The equation of state of the ionic Hubbard model on the chain

Spin-½ electrons move on an infinite one-dimensional lattice with sites A and B in each cell. Each cell's bonds, with the far end's cell offset in brackets, are A–B, B–A(1). Each site has two bonds.

  H = −Σ_bonds t T_ij + Σ_sites [U d_i + ε n_i],

with T_ij = Σ_σ (c†_iσ c_jσ + h.c.), n_i = n_i↑ + n_i↓ and d_i = n_i↑ n_i↓. Here t = 1 and U = 4; ε = 1 on A; ε = −1 on B. Let e(n) be the ground-state energy per site at n electrons per site. What do bounds on it prove about the chemical potential, the charge gap at n = 1 and phase separation?

Bounds are rounded outwards (lower ones down, upper ones up), and the lines' intercepts down. Percentages come from the printed numbers.

Lower bounds come from Anderson's argument. In a symmetry-averaged state equivalent terms have equal means, so one cell of H − μ Σ n_i has the same mean as any cluster operator h with the same total coefficient for each type of term. That mean is at least the lowest level of h over all particle numbers. The coefficients are optimized on the sites A0 B0 A1 B1, and then on A0 B0 A1 B1 A2 B2 A3, there with T_ij and S_i·S_j allowed on further pairs (S_i the spin at i), in 1 s a point. Sites are named by position, so B1 is site B of cell 1. Upper bounds are from matrix-product states of bond dimension up to 56. The gap between the two is given relative to the energy that the upper bound gains over uncorrelated sites, filled at random so as to minimize just the on-site terms.

At n = 1, with sites numbered from 1 as listed, the coefficients on four sites, at μ = 1.79, round to
  h = −0.5 T_12 − T_23 − 0.5 T_34 + 0.39 d_1 + 3.61 d_3 + 3.6 d_2 + 0.4 d_4 − 0.02 n_1 − 0.77 n_3 − 2.62 n_2 − 0.17 n_4.
With 0, 1, 2, … electrons the lowest levels are about 0.00, −3.14, −4.72, −4.99, −5.118, −4.78, −4.31, −2.52, 0.84. The proved minimum gives e ≥ [−5.1180 + 1.79 × 2]/2 = −0.7690.

The table's other lower bounds, including all those on 7 sites, come from separate certificates that are not shown. Unless stated otherwise, what follows uses the better lower bound in each row. Each certificate holds at every density, as a line of slope μ below e(n).
n | lower bound, 4 sites | lower bound, 7 sites | upper bound | uncorrelated sites | gap | the better bound's line
1/4 | −0.5591 | −0.5353 | −0.5239 | −0.2500 | 4.2% | −0.0478 − 1.95n
1/2 | −0.9714 | −0.9124 | −0.8989 | −0.5000 | 3.4% | −0.5044 − 0.816n
3/4 | −1.0067 | −0.9503 | −0.9214 | −0.2500 | 4.3% | −1.3103 + 0.48n
1 | −0.7690 | −0.6774 | −0.6501 | 0 | 4.2% | −2.6784 + 2.001n
7/6 | −0.2854 | −0.2325 | −0.2016 | 0.5000 | 4.4% | −3.7885 + 3.048n
5/4 | −0.0067 | 0.0520 | 0.0786 | 0.7500 | 4.0% | −4.4455 + 3.598n
3/2 | 1.0286 | 1.0890 | 1.1011 | 1.5000 | 3.0% | −6.4095 + 4.999n
5/3 | 1.9656 | 1.9861 | 1.9980 | 2.3333 | 3.5% | −7.4006 + 5.632n
7/4 | 2.4409 | 2.4648 | 2.4761 | 2.7500 | 4.1% | −8.002 + 5.981n
Exactly, e(0) = 0 and e(2) = 4.

Since e is convex, its slopes on either side of n lie between those of any chords to a lower and a higher density. The best chords give:
  n = 1/4: μ ≥ (−0.5353 − 0)/0.25 ≥ −2.15 and μ ≤ (−0.8989 + 0.5353)/0.25 ≤ −1.45
  n = 1/2: μ ≥ (−0.9124 + 0.5239)/0.25 ≥ −1.56 and μ ≤ (−0.9214 + 0.9124)/0.25 ≤ −0.03
  n = 3/4: μ ≥ (−0.9503 + 0.8989)/0.25 ≥ −0.21 and μ ≤ (−0.6501 + 0.9503)/0.25 ≤ 1.21
  n = 1: μ ≥ (−0.6774 + 0.9214)/0.25 ≥ 0.97 and μ ≤ (−0.2016 + 0.6774)/(1/6) ≤ 2.86
  n = 7/6: μ ≥ (−0.2325 + 0.6501)/(1/6) ≥ 2.50 and μ ≤ (0.0786 + 0.2325)/(1/12) ≤ 3.74
  n = 5/4: μ ≥ (0.0520 + 0.2016)/(1/12) ≥ 3.04 and μ ≤ (1.1011 − 0.0520)/0.25 ≤ 4.20
  n = 3/2: μ ≥ (1.0890 − 0.0786)/0.25 ≥ 4.04 and μ ≤ (1.9980 − 1.0890)/(1/6) ≤ 5.46
  n = 5/3: μ ≥ (1.9861 − 1.1011)/(1/6) ≥ 5.31 and μ ≤ (2.4761 − 1.9861)/(1/12) ≤ 5.88
  n = 7/4: μ ≥ (2.4648 − 1.9980)/(1/12) ≥ 5.60 and μ ≤ (4 − 2.4648)/0.25 ≤ 6.15
The charge gap at n = 1, the jump of the slope, is at most 2.86 − 0.97 = 1.89. Chords cannot show that it is positive.

If two densities coexist, e is linear between them. That rules out these pairs, and any that enclose them:
  0 and 1/2: mixed with weights 1/2 and 1/2, they have energy at least −0.4562, but e(1/4) ≤ −0.5239;
  1/4 and 3/4: mixed with weights 1/2 and 1/2, they have energy at least −0.7428, but e(1/2) ≤ −0.8989;
  1/2 and 1: mixed with weights 1/2 and 1/2, they have energy at least −0.7949, but e(3/4) ≤ −0.9214;
  3/4 and 7/6: mixed with weights 2/5 and 3/5, they have energy at least −0.5197, but e(1) ≤ −0.6501;
  1 and 5/4: mixed with weights 1/3 and 2/3, they have energy at least −0.1912, but e(7/6) ≤ −0.2016;
  7/6 and 3/2: mixed with weights 3/4 and 1/4, they have energy at least 0.0978, but e(5/4) ≤ 0.0786;
  5/4 and 5/3: mixed with weights 2/5 and 3/5, they have energy at least 1.2124, but e(3/2) ≤ 1.1011;
  3/2 and 7/4: mixed with weights 1/3 and 2/3, they have energy at least 2.0062, but e(5/3) ≤ 1.9980;
  5/3 and 2: mixed with weights 3/4 and 1/4, they have energy at least 2.4895, but e(7/4) ≤ 2.4761.

At a given μ the density minimizes e − μn. A line a + sn and a trial value Φ of e − μn then require a + (s − μ)n ≤ Φ.
  At μ = −0.5 the state with n = 1/2 reaches −0.6489, so n ≥ (−0.6489 + 0.5044)/(−0.816 + 0.5) ≥ 0.45 and n ≤ (−0.6489 + 1.3103)/(0.48 + 0.5) ≤ 0.68.
  At μ = 1 the state with n = 3/4 reaches −1.6714, so n ≥ (−1.6714 + 1.3103)/(0.48 − 1) ≥ 0.69 and n ≤ (−1.6714 + 2.6784)/(2.001 − 1) ≤ 1.01.
  At μ = 3 the state with n = 7/6 reaches −3.7016, so n ≥ (−3.7016 + 2.6784)/(2.001 − 3) ≥ 1.02 and n ≤ (−3.7016 + 4.4455)/(3.598 − 3) ≤ 1.25.
  At μ = 4.5 the state with n = 3/2 reaches −5.6489, so n ≥ (−5.6489 + 4.4455)/(3.598 − 4.5) ≥ 1.33 and n ≤ (−5.6489 + 6.4095)/(4.999 − 4.5) ≤ 1.53.